Rotating before bounding: six Majorana fermions with nine couplings

The γᵢ are Hermitian, with γᵢγⱼ + γⱼγᵢ = 2δᵢⱼ, and act on 8 states, of both fermion parities. A string is a Hermitian product such as iγ₁γ₂, and squares to 1. Enclose the lowest eigenvalue E₀ of
  (a) H = 2γ₁γ₂γ₄γ₆ + 2γ₁γ₂γ₅γ₆ + γ₁γ₃γ₄γ₅ + 2γ₁γ₃γ₄γ₆ − 2γ₁γ₄γ₅γ₆ + 2γ₂γ₃γ₄γ₅ − 2γ₂γ₃γ₅γ₆ − γ₂γ₄γ₅γ₆ − γ₃γ₄γ₅γ₆
  (b) H = γ₁γ₂γ₄γ₆ + γ₁γ₂γ₅γ₆ − γ₁γ₃γ₄γ₅ − γ₁γ₃γ₄γ₆ − γ₁γ₄γ₅γ₆ − γ₂γ₃γ₄γ₅ − γ₂γ₃γ₅γ₆ + γ₂γ₄γ₅γ₆ − γ₃γ₄γ₅γ₆

Bounds, including intermediate ones, are rounded outwards (lower ones down, upper ones up). Percentages come from the rounded numbers as printed.

(a) A sum Σ aP of mutually anticommuting strings squares to Σ a², so it is at least −√(Σ a²). Splitting the terms into such groups,
  γ₁γ₃γ₄γ₅ + 2γ₁γ₃γ₄γ₆ ≥ −√(1 + 4) = −√5
  2γ₂γ₃γ₄γ₅ − 2γ₂γ₃γ₅γ₆ − γ₃γ₄γ₅γ₆ ≥ −√(4 + 4 + 1) = −3
  2γ₁γ₂γ₄γ₆ + 2γ₁γ₂γ₅γ₆ − 2γ₁γ₄γ₅γ₆ − γ₂γ₄γ₅γ₆ ≥ −√(4 + 4 + 4 + 1) = −√13
and E₀ ≥ −3 − √5 − √13 ≥ −8.8417.

A unitary U = exp(iθG/2) keeps the spectrum but changes this bound, so G and θ can be chosen to improve it. A string P that anticommutes with G becomes U†PU = cP + i·sPG, where c = cos θ and s = sin θ. G = iγ₂γ₃ with c = 0.6, s = −0.8 sends
  2γ₁γ₂γ₄γ₆ → 1.2γ₁γ₂γ₄γ₆ + 1.6γ₁γ₃γ₄γ₆, 2γ₁γ₂γ₅γ₆ → 1.2γ₁γ₂γ₅γ₆ + 1.6γ₁γ₃γ₅γ₆, γ₁γ₃γ₄γ₅ → 0.6γ₁γ₃γ₄γ₅ − 0.8γ₁γ₂γ₄γ₅, 2γ₁γ₃γ₄γ₆ → 1.2γ₁γ₃γ₄γ₆ − 1.6γ₁γ₂γ₄γ₆, −γ₂γ₄γ₅γ₆ → −0.6γ₂γ₄γ₅γ₆ − 0.8γ₃γ₄γ₅γ₆, −γ₃γ₄γ₅γ₆ → −0.6γ₃γ₄γ₅γ₆ + 0.8γ₂γ₄γ₅γ₆
and gives H′ = −0.4γ₁γ₂γ₄γ₆ + 2.8γ₁γ₃γ₄γ₆ + 1.2γ₁γ₂γ₅γ₆ + 1.6γ₁γ₃γ₅γ₆ + 0.6γ₁γ₃γ₄γ₅ − 0.8γ₁γ₂γ₄γ₅ − 2γ₁γ₄γ₅γ₆ + 2γ₂γ₃γ₄γ₅ − 2γ₂γ₃γ₅γ₆ + 0.2γ₂γ₄γ₅γ₆ − 1.4γ₃γ₄γ₅γ₆.
G = iγ₁γ₃ with c = 0.6, s = 0.8 sends
  −0.4γ₁γ₂γ₄γ₆ → −0.24γ₁γ₂γ₄γ₆ − 0.32γ₂γ₃γ₄γ₆, 1.2γ₁γ₂γ₅γ₆ → 0.72γ₁γ₂γ₅γ₆ + 0.96γ₂γ₃γ₅γ₆, −0.8γ₁γ₂γ₄γ₅ → −0.48γ₁γ₂γ₄γ₅ − 0.64γ₂γ₃γ₄γ₅, −2γ₁γ₄γ₅γ₆ → −1.2γ₁γ₄γ₅γ₆ + 1.6γ₃γ₄γ₅γ₆, 2γ₂γ₃γ₄γ₅ → 1.2γ₂γ₃γ₄γ₅ − 1.6γ₁γ₂γ₄γ₅, −2γ₂γ₃γ₅γ₆ → −1.2γ₂γ₃γ₅γ₆ + 1.6γ₁γ₂γ₅γ₆, −1.4γ₃γ₄γ₅γ₆ → −0.84γ₃γ₄γ₅γ₆ − 1.12γ₁γ₄γ₅γ₆
and gives H″ = −0.24γ₁γ₂γ₄γ₆ − 0.32γ₂γ₃γ₄γ₆ + 2.8γ₁γ₃γ₄γ₆ + 2.32γ₁γ₂γ₅γ₆ − 0.24γ₂γ₃γ₅γ₆ + 1.6γ₁γ₃γ₅γ₆ + 0.6γ₁γ₃γ₄γ₅ − 2.08γ₁γ₂γ₄γ₅ + 0.56γ₂γ₃γ₄γ₅ − 2.32γ₁γ₄γ₅γ₆ + 0.76γ₃γ₄γ₅γ₆ + 0.2γ₂γ₄γ₅γ₆.

Grouping again,
  −2.08γ₁γ₂γ₄γ₅ − 0.24γ₁γ₂γ₄γ₆ + 2.32γ₁γ₂γ₅γ₆ + 0.2γ₂γ₄γ₅γ₆ ≥ −3.132
  0.6γ₁γ₃γ₄γ₅ + 2.8γ₁γ₃γ₄γ₆ + 1.6γ₁γ₃γ₅γ₆ − 2.32γ₁γ₄γ₅γ₆ + 0.76γ₃γ₄γ₅γ₆ ≥ −4.09
  0.56γ₂γ₃γ₄γ₅ − 0.32γ₂γ₃γ₄γ₆ − 0.24γ₂γ₃γ₅γ₆ ≥ −0.689
so E₀ ≥ −7.911.

For an upper bound, use the original H and start from the uniform mixture with γ₁γ₃γ₄γ₆ = γ₁γ₂γ₅γ₆ = −1. Apply U in turn for
  G = iγ₁γ₃, c₁ = 15/17, s₁ = 8/17
  G = iγ₃γ₅, c₂ = 15/17, s₂ = 8/17
  G = iγ₄γ₅, c₃ = 12/13, s₃ = −5/13
Only products of the fixed strings have nonzero means in the starting state, so ⟨γ₁γ₂γ₄γ₆⟩ = c₁c₂s₃ = −1125/3757, ⟨γ₁γ₂γ₅γ₆⟩ = −c₁c₂c₃ = −2700/3757, ⟨γ₁γ₃γ₄γ₅⟩ = ⟨γ₂γ₄γ₅γ₆⟩ = ⟨γ₃γ₄γ₅γ₆⟩ = 0, ⟨γ₁γ₃γ₄γ₆⟩ = −c₂c₃ = −180/221, ⟨γ₁γ₄γ₅γ₆⟩ = s₂ = 8/17, ⟨γ₂γ₃γ₄γ₅⟩ = −c₁ = −15/17, ⟨γ₂γ₃γ₅γ₆⟩ = s₁c₃ = 96/221. This gives ⟨H⟩ = 2·(−1125/3757) + 2·(−2700/3757) + 2·(−180/221) − 2·(8/17) + 2·(−15/17) − 2·(96/221) = −1600/221 ≤ −7.2398.

Hence −7.911 ≤ E₀ ≤ −7.2398, a gap of 9.3% of the trial energy's depth below the spectrum's mean (at 0). Numerically (uncertified) E₀ ≈ −7.3355, so the lower bound has 86% of the slack.

(b) Grouping the terms,
  −γ₁γ₃γ₄γ₅ − γ₁γ₃γ₄γ₆ ≥ −√(1 + 1) = −√2
  −γ₂γ₃γ₄γ₅ − γ₂γ₃γ₅γ₆ + γ₂γ₄γ₅γ₆ − γ₃γ₄γ₅γ₆ ≥ −√(1 + 1 + 1 + 1) = −2
  γ₁γ₂γ₄γ₆ + γ₁γ₂γ₅γ₆ − γ₁γ₄γ₅γ₆ ≥ −√(1 + 1 + 1) = −√3
and E₀ ≥ −2 − √2 − √3 ≥ −5.1463.

G = iγ₁γ₃ with c = 0.6, s = −0.8 sends
  γ₁γ₂γ₄γ₆ → 0.6γ₁γ₂γ₄γ₆ − 0.8γ₂γ₃γ₄γ₆, γ₁γ₂γ₅γ₆ → 0.6γ₁γ₂γ₅γ₆ − 0.8γ₂γ₃γ₅γ₆, −γ₁γ₄γ₅γ₆ → −0.6γ₁γ₄γ₅γ₆ − 0.8γ₃γ₄γ₅γ₆, −γ₂γ₃γ₄γ₅ → −0.6γ₂γ₃γ₄γ₅ − 0.8γ₁γ₂γ₄γ₅, −γ₂γ₃γ₅γ₆ → −0.6γ₂γ₃γ₅γ₆ − 0.8γ₁γ₂γ₅γ₆, −γ₃γ₄γ₅γ₆ → −0.6γ₃γ₄γ₅γ₆ + 0.8γ₁γ₄γ₅γ₆
and gives H′ = 0.6γ₁γ₂γ₄γ₆ − 0.8γ₂γ₃γ₄γ₆ − 0.2γ₁γ₂γ₅γ₆ − 1.4γ₂γ₃γ₅γ₆ − γ₁γ₃γ₄γ₅ − γ₁γ₃γ₄γ₆ + 0.2γ₁γ₄γ₅γ₆ − 1.4γ₃γ₄γ₅γ₆ − 0.6γ₂γ₃γ₄γ₅ − 0.8γ₁γ₂γ₄γ₅ + γ₂γ₄γ₅γ₆.
G = iγ₁γ₂ with c = 0.6, s = 0.8 sends
  −0.8γ₂γ₃γ₄γ₆ → −0.48γ₂γ₃γ₄γ₆ − 0.64γ₁γ₃γ₄γ₆, −1.4γ₂γ₃γ₅γ₆ → −0.84γ₂γ₃γ₅γ₆ − 1.12γ₁γ₃γ₅γ₆, −γ₁γ₃γ₄γ₅ → −0.6γ₁γ₃γ₄γ₅ + 0.8γ₂γ₃γ₄γ₅, −γ₁γ₃γ₄γ₆ → −0.6γ₁γ₃γ₄γ₆ + 0.8γ₂γ₃γ₄γ₆, 0.2γ₁γ₄γ₅γ₆ → 0.12γ₁γ₄γ₅γ₆ − 0.16γ₂γ₄γ₅γ₆, −0.6γ₂γ₃γ₄γ₅ → −0.36γ₂γ₃γ₄γ₅ − 0.48γ₁γ₃γ₄γ₅, γ₂γ₄γ₅γ₆ → 0.6γ₂γ₄γ₅γ₆ + 0.8γ₁γ₄γ₅γ₆
and gives H″ = 0.6γ₁γ₂γ₄γ₆ + 0.32γ₂γ₃γ₄γ₆ − 1.24γ₁γ₃γ₄γ₆ − 0.2γ₁γ₂γ₅γ₆ − 0.84γ₂γ₃γ₅γ₆ − 1.12γ₁γ₃γ₅γ₆ − 1.08γ₁γ₃γ₄γ₅ + 0.44γ₂γ₃γ₄γ₅ + 0.92γ₁γ₄γ₅γ₆ + 0.44γ₂γ₄γ₅γ₆ − 1.4γ₃γ₄γ₅γ₆ − 0.8γ₁γ₂γ₄γ₅.

Grouping again,
  −0.8γ₁γ₂γ₄γ₅ + 0.6γ₁γ₂γ₄γ₆ − 0.2γ₁γ₂γ₅γ₆ + 0.44γ₂γ₄γ₅γ₆ ≥ −1.111
  −1.08γ₁γ₃γ₄γ₅ − 1.24γ₁γ₃γ₄γ₆ − 1.12γ₁γ₃γ₅γ₆ + 0.92γ₁γ₄γ₅γ₆ − 1.4γ₃γ₄γ₅γ₆ ≥ −2.601
  0.44γ₂γ₃γ₄γ₅ + 0.32γ₂γ₃γ₄γ₆ − 0.84γ₂γ₃γ₅γ₆ ≥ −1.001
so E₀ ≥ −4.713.

For an upper bound, use the original H and start from the uniform mixture with γ₂γ₃γ₄γ₅ = 1, γ₁γ₂γ₄γ₆ = −1. Apply U in turn for
  G = iγ₁γ₂, c₁ = 3/5, s₁ = −4/5
  G = iγ₄γ₅, c₂ = 21/29, s₂ = 20/29
  G = iγ₁γ₅, c₃ = 15/17, s₃ = 8/17
  G = iγ₃γ₆, c₄ = 24/25, s₄ = 7/25
Then ⟨γ₁γ₂γ₄γ₆⟩ = −c₂c₃c₄ − c₁s₃s₄ = −42672/61625, ⟨γ₁γ₂γ₅γ₆⟩ = −s₂c₄ = −96/145, ⟨γ₁γ₃γ₄γ₅⟩ = −s₁c₄ = 96/125, ⟨γ₁γ₃γ₄γ₆⟩ = c₁s₂c₃ = 180/493, ⟨γ₁γ₄γ₅γ₆⟩ = −s₁s₄ = 28/125, ⟨γ₂γ₃γ₄γ₅⟩ = c₁c₃c₄ + c₂s₃s₄ = 1488/2465, ⟨γ₂γ₃γ₅γ₆⟩ = −s₁c₂c₃ = 252/493, ⟨γ₂γ₄γ₅γ₆⟩ = −c₂s₃c₄ + c₁c₃s₄ = −441/2465, ⟨γ₃γ₄γ₅γ₆⟩ = c₁s₂s₃ = 96/493. This gives ⟨H⟩ = −42672/61625 − 96/145 − 96/125 − 180/493 − 28/125 − 1488/2465 − 252/493 − 441/2465 − 96/493 ≤ −4.2000.

Hence −4.713 ≤ E₀ ≤ −4.2000, a gap of 12% of the trial energy's depth below the spectrum's mean (at 0). Numerically E₀ ≈ −4.4862, so the upper bound has 56% of the slack.